Choosing moments to bound the energy of a C₁₂H₁₂ non-Kekulé diradical with one square in the Hubbard model

The molecule is C₁₂H₁₂, with the SMILES [CH2]C=CC1=CC(C(=C)C([CH2])=C)=C1. Its 12 carbons, numbered in that order, have one π orbital each, and the 12 bonds are 1–2–…–8, 9–10, 4–12, 6–12, 7–9 and 9–11. The Hamiltonian is H = −t Σ hᵢⱼ + U Σ nᵢ↑nᵢ↓, where hᵢⱼ = Σσ (c†ᵢσ cⱼσ + h.c.) hops along a bond. Here t = 1 and U = 8, so energies are in units of t.

E₀ is the lowest energy of this finite lattice model with 12 π electrons. Which of nine families of constraints raise a lower bound on it most cheaply?

Bounds are rounded outwards (lower ones down, upper ones up), and in the table of candidates, shares between 1.5% and 2% are rounded down. Unless stated otherwise, gaps and percentages come from the printed numbers.

The Hückel levels are ±2.363, ±1.868, ±1.414, ±0.894, ±0.358 and 0 (twice), so 12 free electrons leave an open shell, with two in the two orbitals at 0, at a total of −13.79. With the interaction, the best determinant found, with Sᶻ = 1, gives E₀ ≤ −2.923, and a Lanczos vector of spin 1 over 853,776 determinants gives E₀ ≤ −3.759. Their difference, 0.836, serves as the correlation energy.

A ground state makes the matrix ⟨A†B⟩ positive semidefinite for A, B in any list of operators, and has ⟨A†(Σnᵢ − 12)⟩ = 0, so the least ⟨H⟩ under these conditions is a lower bound. The first list has 1, cᵢσ, nᵢ, nᵢ↑nᵢ↓, cᵢ↑cᵢ↓, the spins Sᵢ and their adjoints. Averaging over spin rotations, particle–hole conjugation and the four permutations of the atoms that preserve H leaves 223 unknown moments, and the bound is −13.795, which up to rounding is no better than dropping the interaction. No state has the optimal moments found. They make atom 9 empty, single and double with probabilities p₀ = 0.000, p₁ = 1.000 and p₂ = 0.000, for which Cauchy–Schwarz limits √(⟨h₇₉⟩² + ⟨h₉,₁₀⟩² + ⟨h₉,₁₁⟩²) to √(8p₁)(√p₀ + √p₂) = 0.00, yet they have √(0.701² + 1.322² + 1.322²) = 2.00.

At atom 4 the equations of motion are
  [c₄↑, H] = −c₃↑ − c₅↑ − c₁₂↑ + 8n₄↓c₄↑,
  [n₄↓c₄↑, H] = 8n₄↓c₄↑ − (n₄↓c₃↑ − S⁻₄c₃↓ + c†₃↓c₄↑c₄↓) − (n₄↓c₅↑ − S⁻₄c₅↓ + c†₅↓c₄↑c₄↓) − (n₄↓c₁₂↑ − S⁻₄c₁₂↓ + c†₁₂↓c₄↑c₄↓).
They suggest some of these nine candidates, each taken together with adjoints, spin-rotated images and i ↔ j:
- Hubbard operators: nᵢ↓cᵢ↑ on the 12 atoms
- bond hops: c†ᵢσ cⱼσ′ on the 12 bonds
- spin-dressed electrons: Sᶻᵢcⱼ↑ + S⁻ᵢcⱼ↓ on the 12 bonds
- charge-dressed electrons: nᵢcⱼ↑ on the 12 bonds
- spin-dressed Hubbard operators: Sᶻᵢ(nⱼ↓ − ½)cⱼ↑ + S⁻ᵢ(nⱼ↑ − ½)cⱼ↓ on the 12 bonds
- distant spin dressings: Sᶻᵢcₖ↑ + S⁻ᵢcₖ↓ on the 14 pairs i, k two bonds apart
- two-site density matrices: ρ ⪰ 0 on the 12 bonds
- four-site density matrices: ρ ⪰ 0 on the 20 connected sets of four
- stationarity conditions: ⟨[H, A†B]⟩ = 0, true of any eigenstate, for A and B of the form cᵢ↑ or nᵢ↓cᵢ↑

Each round tries every candidate left. The table gives the share of the remaining gap that it closes, and in brackets the moments that it adds. Of those that close at least 2% and a third of the round's largest share, the best per added moment is kept. A row ends when its family is kept, and too large means over 3500 moments. We stop after six rounds. Figures for sets whose bounds aren't printed use unrounded values.

candidate | round 1 | round 2 | round 3 | round 4 | round 5 | round 6
Hubbard operators | 88% (67) | 75% (58)
bond hops | 84% (222) | 70% (222) | 10% (222) | 18% (210) | 0% (210) | 0.1% (189)
spin-dressed electrons | 0% (152) | 41% (143) | 59% (218)
charge-dressed electrons | 78% (152) | 58% (143) | 18% (218) | 3% (330) | 7% (442) | 6% (561)
spin-dressed Hubbard operators | 0% (173) | 18% (164) | 49% (218) | 60% (321)
distant spin dressings | 0% (176) | 27% (176) | 27% (256) | 67% (407) | 57% (547)
two-site density matrices | 50% (9)
four-site density matrices | too large | too large | too large | too large | too large | too large
stationarity conditions | 0% (90) | 0% (90) | 0.3% (64) | 1% (64) | 1.5% (64) | 1.8% (64)

round | added | moments | largest block | seconds for the kept set | E₀ ≥ | gap/correlation energy
1 | two-site density matrices | 232 | 11 | 0.2 | −8.821 | 606%
2 | Hubbard operators | 290 | 20 | 0.2 | −5.009 | 150%
3 | spin-dressed electrons | 508 | 38 | 0.4 | −4.269 | 61%
4 | spin-dressed Hubbard operators | 829 | 56 | 0.8 | −3.962 | 24%
5 | distant spin dressings | 1376 | 76 | 1.8 | −3.846 | 10%
6 | charge-dressed electrons | 1937 | 94 | 4.8 | −3.841 | 9.8%

The spin-dressed electrons work together with the two-site density matrices: they raise the bound by under 0.001 in round 1, but by 2.099 in round 2. Once the Hubbard operators are in, the gain from bond hops falls from 3.539 to 0.128. Leaving one family out of the final set multiplies its gap by 1.11 (two-site density matrices), 12 (Hubbard operators), 2.2 (spin-dressed electrons), 1.96 (spin-dressed Hubbard operators), 2.3 (distant spin dressings) and 1.06 (charge-dressed electrons).

Here are some uncertified moments of the optima found, beside the symmetry-averaged trial state's. Some spin correlations are left out.

moment | round 1 | round 2 | round 6 | trial state
⟨n₁↑n₁↓⟩ | 0.046 | 0.023 | 0.022 | 0.023
⟨n₂↑n₂↓⟩ | 0.046 | 0.044 | 0.039 | 0.038
⟨n₃↑n₃↓⟩ | 0.046 | 0.040 | 0.037 | 0.034
⟨n₄↑n₄↓⟩ | 0.042 | 0.053 | 0.047 | 0.045
⟨n₅↑n₅↓⟩ | 0.034 | 0.034 | 0.033 | 0.032
⟨n₆↑n₆↓⟩ | 0.039 | 0.051 | 0.047 | 0.045
⟨n₇↑n₇↓⟩ | 0.045 | 0.055 | 0.049 | 0.047
⟨h₁₂⟩ | 1.148 | 0.825 | 0.729 | 0.754
⟨h₂₃⟩ | 1.158 | 0.760 | 0.599 | 0.555
⟨h₃₄⟩ | 1.105 | 0.724 | 0.626 | 0.581
⟨h₄₅⟩ | 0.996 | 0.670 | 0.536 | 0.524
⟨h₅₆⟩ | 0.969 | 0.676 | 0.586 | 0.576
⟨h₆₇⟩ | 1.038 | 0.675 | 0.496 | 0.441
⟨h₇₈⟩ | 1.133 | 0.781 | 0.763 | 0.783
⟨S₁·S₂⟩ | – | – | −0.519 | −0.549
⟨S₂·S₃⟩ | – | – | −0.376 | −0.330
⟨S₃·S₄⟩ | – | – | −0.392 | −0.353
⟨S₄·S₅⟩ | – | – | −0.340 | −0.351
⟨S₅·S₆⟩ | – | – | −0.397 | −0.404
⟨S₆·S₇⟩ | – | – | −0.247 | −0.204

With the multipliers checked in interval arithmetic, the families kept give −3.841 ≤ E₀ ≤ −3.759. For other values of U, here is the bracket with the first list and Hubbard operators, and the share of it that one more family closes. Families that would need 1800 moments or more in the original model are left out.

U | 1 | 2 | 4 | 16
E₀ ≤ | −11.283 | −9.245 | −6.429 | −1.984
E₀ ≥ | −11.625 | −9.977 | −7.641 | −2.836
bond hops | 1% | 4% | 7% | 4%
spin-dressed electrons | 64% | 62% | 59% | 62%
charge-dressed electrons | 12% | 14% | 16% | 16%
spin-dressed Hubbard operators | 12% | 16% | 25% | 62%
distant spin dressings | 66% | 55% | 41% | 14%
two-site density matrices | 0% | 0% | 0% | 0%
stationarity conditions | 0% | 0% | 0% | 0%